Free energy of a spin-1 Heisenberg cluster of seven sites

Quantum spins a, b, c, d, e, f, g of size 1 have H = ΣJ S·S′ = a·e + b·e + c·e + e·f + 2 (a·f + b·c + b·d + c·d + d·g). With ħ and Boltzmann's constant 1, bound F = −T ln Z at T = 2.

Bounds are rounded outwards (lower ones down, upper ones up), and the gaps between them come from the printed numbers.

There are 3⁷ = 2187 states. With X = S(S + 1) = 2, the means mₙ of Hⁿ over them are m₁ = 0, m₂ = ΣJ²XX′/3 = (4×2² + 5×4×2²)/3 = 32 and, with three triangles, aef, bcd and bce, m₃ = (2/3)ΣΠ(JX) − ΣJ³XX′/6 = (2/3)(2×16 + 64) − 176/6 = 104/3. Exact integer traces give the next ones as 23360/9, 21320/3, 8064752/27, 106853992/81.

Adding angular momenta, e·(a + b + c + f) ≥ −5, 2 a·f ≥ −4, 2 (b·c + b·d + c·d) ≥ −6 and 2 d·g ≥ −4, so H ≥ −19. Parallel spins give the ceiling 14.

Z/2187 is the mean over the spectrum of φ(x) = exp(−(1/2)x), whose derivatives alternate in sign. A Gauss, Radau or Lobatto rule replaces the spectrum by a few weighted nodes with the same first K moments. It fixes none, one or both of those two ends as nodes, and the others are the roots of an orthogonal polynomial. By Hermite's remainder it overestimates Z if it has a node at −19, and otherwise underestimates it.
K = 2: Radau gives (32/393) φ(−19) + (361/393) φ(32/19) ≈ 1088 + 0.4, so F ≥ −29.366.
   Radau gives (49/57) φ(−16/7) + (8/57) φ(14) ≈ 2.6956 + 0.0001, so F ≤ −17.363.
K = 3: Lobatto gives 0.033948 φ(−19) + 0.8684 φ(−292/351) + 0.09767 φ(14) ≈ 453.5 + 1.3 + 9×10⁻⁵, so F ≥ −27.621.
   Gauss, from the roots of 12x² − 13x − 384, gives 0.547659 φ(−5.14106) + 0.4523 φ(6.224) ≈ 7.1594 + 0.0201, so F ≤ −19.323.
K = 4: Radau, from the roots of 12585x² − 46423x − 347496, gives 0.010876 φ(−19) + 0.6398 φ(−3.725) + 0.3493 φ(7.413) ≈ 145.30 + 4.12 + 0.01, so F ≥ −25.395.
   Radau, from the roots of 2679x² + 9178x − 58116, gives 0.37764 φ(−6.6756) + 0.5760 φ(3.250) + 0.04637 φ(14) ≈ 10.633 + 0.113 + 4×10⁻⁵, so F ≤ −20.129.
K = 5: Lobatto, from the roots of x² + 1.0903x − 23.636, gives 0.0045492 φ(−19) + 0.46983 φ(−5.437) + 0.48872 φ(4.347) + 0.036899 φ(14) ≈ 60.78 + 7.12 + 0.06 + 3×10⁻⁵, so F ≥ −23.819.
   Gauss, from the roots of x³ − 2.0766x² − 78.861x + 31.784, gives 0.23534 φ(−8.1189) + 0.59383 φ(0.3996) + 0.17083 φ(9.796) ≈ 13.636 + 0.486 + 0.001, so F ≤ −20.676.
K = 6: Radau, from the roots of x³ − 5.089x² − 67.75x + 115.0, gives 0.001812 φ(−19) + 0.3171 φ(−6.979) + 0.5491 φ(1.569) + 0.1320 φ(10.50) ≈ 24.21 + 10.39 + 0.25 + 0.0007, so F ≥ −22.483.
   Radau, from the roots of x³ + 4.08746x² − 57.7440x − 101.934, gives 0.15166 φ(−9.1716) + 0.536364 φ(−1.6503) + 0.287861 φ(6.7345) + 0.0241126 φ(14) ≈ 14.88 + 1.22 + 0.01 + 2×10⁻⁵, so F ≤ −20.939.

Twenty traces took 4 s. Gaps are relative to −T ln 2187 − F, which is 5.77 at the last row's midpoint, and some odd K are skipped.
K | F ≥ | F ≤ | gap
6 | −22.483 | −20.939 | 27%
7 | −21.698 | −21.065 | 11%
8 | −21.343 | −21.120 | 3.9%
9 | −21.210 | −21.141 | 1.2%
10 | −21.169 | −21.148 | 0.36%
12 | −21.1529 | −21.1515 | 0.024%
14 | −21.151829 | −21.151766 | 0.0011%
16 | −21.1517794 | −21.1517769 | 4.3×10⁻⁵%
For the lower bound at K = 6, the bond-by-bond floor −28 gives −26.072, and the floor −13.59 from a certified diagonalization gives −21.495.

The susceptibility has χT = tr M²e^(−H/T)/Z, with M = ΣSᶻ. The same rules bound that trace, on the spectrum weighted by M², and it is divided by the opposite bound on Z. The mean of M² over all states is ΣX/3 = 14/3, that of M²H is (2/9)ΣJXX′ = 112/9, and higher powers of H give 4960/27, 35216/27, 500464/27, 14799728/81. With K = 12:
T | F ≥ | F ≤ | χT ≥ | χT ≤
8 | −63.402 | −63.401 | 3.380 | 3.381
4 | −34.220 | −34.219 | 2.553 | 2.554
2 | −21.153 | −21.151 | 1.674 | 1.678
1 | −16.31 | −15.99 | 0.73 | 1.71
1/2 | −17.14 | −14.01 | 0.0009 | no useful bound